The third electron miniband of an InGaAs-based superlattice with eight layers in 23 nm

At zero in-plane momentum, an electron's envelope u(z) has H = −(d/dz) p (d/dz) + V, with p = (38.1/m) meV nm² for a relative mass m. These model layers repeat without end:

layer | material | d (nm) | V (meV) | m
1 | In0.52Al0.48As | 3 | 520 | 0.075
2 | In0.53Ga0.47As | 3 | 0 | 0.043
3 | In0.52Al0.48As | 2 | 520 | 0.075
4 | In0.53Ga0.47As | 3.5 | 0 | 0.043
5 | In0.52Al0.48As | 3 | 520 | 0.075
6 | In0.53Ga0.47As | 3.5 | 0 | 0.043
7 | In0.52Al0.48As | 1 | 520 | 0.075
8 | In0.53Ga0.47As | 4 | 0 | 0.043

Enclose miniband 3 for all Bloch vectors, in meV.

All bounds are rounded outwards (lower ones down, upper ones up). Widths, gaps and percentages come from the printed bounds.

A free (Neumann) cut lets u jump, so it can only lower the levels. A hard (Dirichlet) one forces u = 0, and can only raise them. Neither leaves any dependence on the Bloch vector. Cutting all eight interfaces leaves boxes with levels V + p(jπ/d)², from j = 0 if free and j = 1 if hard. Here p ≈ 508, 886, 508, 886, 508, 886, 508, 886 and pπ²/d² ≈ 557, 972, 1253, 714, 557, 714, 5014, 547. Rounded outwards, the free levels start 0, 0, 0, 0 and the hard ones 547, 714, 714, 972.

Cutting through the middles of layers 1, 3, 5 and 7 leaves four wells.

between layers | lowest free levels ≥ | lowest hard levels ≤
1 and 3 | 177.5 | 265.0
3 and 5 | 154.3, 593.7 | 222.9, 945.6
5 and 7 | 130.3, 603.7 | 262.3, 1090.6
7 and 1 | 113.9, 533.1 | 221.3, 919.2

Sorted, these put miniband 3 in [154.3, 262.3] and miniband 4 above 177.5, which doesn't separate them.

Each level is certified by a count. A layer's solution with end values u and w gives ⟨H − E⟩ = a(u² + w²) − 2buw, where q = √(|E − V|/p), a = pq cot qd and b = pq/sin qd (hyperbolic if E < V). Adding these forms gives an exact Schur complement, a cyclic matrix in which neighbouring interfaces couple by −b (the last by +b if u is antiperiodic). So the levels below E number Σ ⌊qd/π⌋, over layers with E > V, plus that matrix's negative pivots (Wittrick–Williams).

By Floquet theory the bottom of miniband 3 is the third periodic level. At E = 216, with p and q unrounded in the later columns:

layer | E − V | q | qd | a | b
1 | −304 | 0.7736 | 2.321 | 400.63 | 77.93
2 | 216 | 0.4937 | 1.481 | 39.29 | 439.24
3 | −304 | 0.7736 | 1.547 | 430.28 | 175.23
4 | 216 | 0.4937 | 1.728 | −69.39 | 442.95
5 | −304 | 0.7736 | 2.321 | 400.63 | 77.93
6 | 216 | 0.4937 | 1.728 | −69.39 | 442.95
7 | −304 | 0.7736 | 0.774 | 605.51 | 460.66
8 | 216 | 0.4937 | 1.975 | −187.11 | 475.81

From the interface before layer 1, the diagonal is 213.52, 439.92, 469.57, 360.89, 331.24, 331.24, 536.12, 418.40 and the corner entry −475.81. These rounded entries have pivots 214, 411, 0.69, −43875, 336, 313, −90.4, 21.0, of the same signs as the exact ones, so the count is 0 + 2 = 2 and the bottom is above 216.

The top of miniband 3 is the third antiperiodic level. At E = 228.7:

layer | E − V | q | qd | a | b
1 | −291.3 | 0.7572 | 2.272 | 392.95 | 80.20
2 | 228.7 | 0.5080 | 1.524 | 21.02 | 450.64
3 | −291.3 | 0.7572 | 1.514 | 423.78 | 177.80
4 | 228.7 | 0.5080 | 1.778 | −94.71 | 460.01
5 | −291.3 | 0.7572 | 2.272 | 392.95 | 80.20
6 | 228.7 | 0.5080 | 1.778 | −94.71 | 460.01
7 | −291.3 | 0.7572 | 0.757 | 601.58 | 462.51
8 | 228.7 | 0.5080 | 2.032 | −223.81 | 502.72

From the interface before layer 1, the diagonal is 169.14, 413.97, 444.80, 329.07, 298.24, 298.24, 506.87, 377.77 and the corner entry 502.72. These rounded entries have pivots 169, 376, −95.4, 661, −22.1, 589, 148, −32.6, of the same signs as the exact ones, so the count is 0 + 3 = 3 and the top is below 228.7.

Bisecting on the same count gives the levels for each choice of cut:

cut at | bottom ≥ | top ≤ | excess over the last row's width | time
every interface | 0 | 714 | 5585% | –
every barrier | 154.3 | 262.3 | 760% | 0.6 s
middle of layer 1 only | 215.5 | 232.3 | 34% | 0.1 s on average
middle of layer 2 only | 208.1 | 229.3 | 69% | –
middle of layer 3 only | 187.6 | 228.8 | 228% | –
middle of layer 4 only | 181.9 | 231.6 | 296% | –
middle of layer 5 only | 214.2 | 229.3 | 20% | –
middle of layer 6 only | 190.4 | 233.0 | 239% | –
middle of layer 7 only | 173.2 | 233.7 | 382% | –
middle of layer 8 only | 173.6 | 232.1 | 366% | –
no cut | 216.05 | 228.61 | – | 0.1 s

The free cut in layer 7 loses about 43 at the bottom. Adding γu² just after it and subtracting γu² just before it changes nothing in the uncut crystal, but makes the bound 207.78 at γ = −990, 216.05 at γ = −2000 and 211.82 at γ = −4000 meV nm. These γ are chosen from the uncut crystal's edge state, as about half, once and twice its p(du/dz)/u ≈ −1979 there.

With no cut, the bottom is also at most 216.06 and the top at least 228.60, so the width lies in [12.54, 12.56]. Miniband 2 ends in [172.41, 172.42], so the gap below lies in [43.63, 43.65]. Miniband 4 starts in [233.81, 233.82], so the gap above lies in [5.20, 5.22].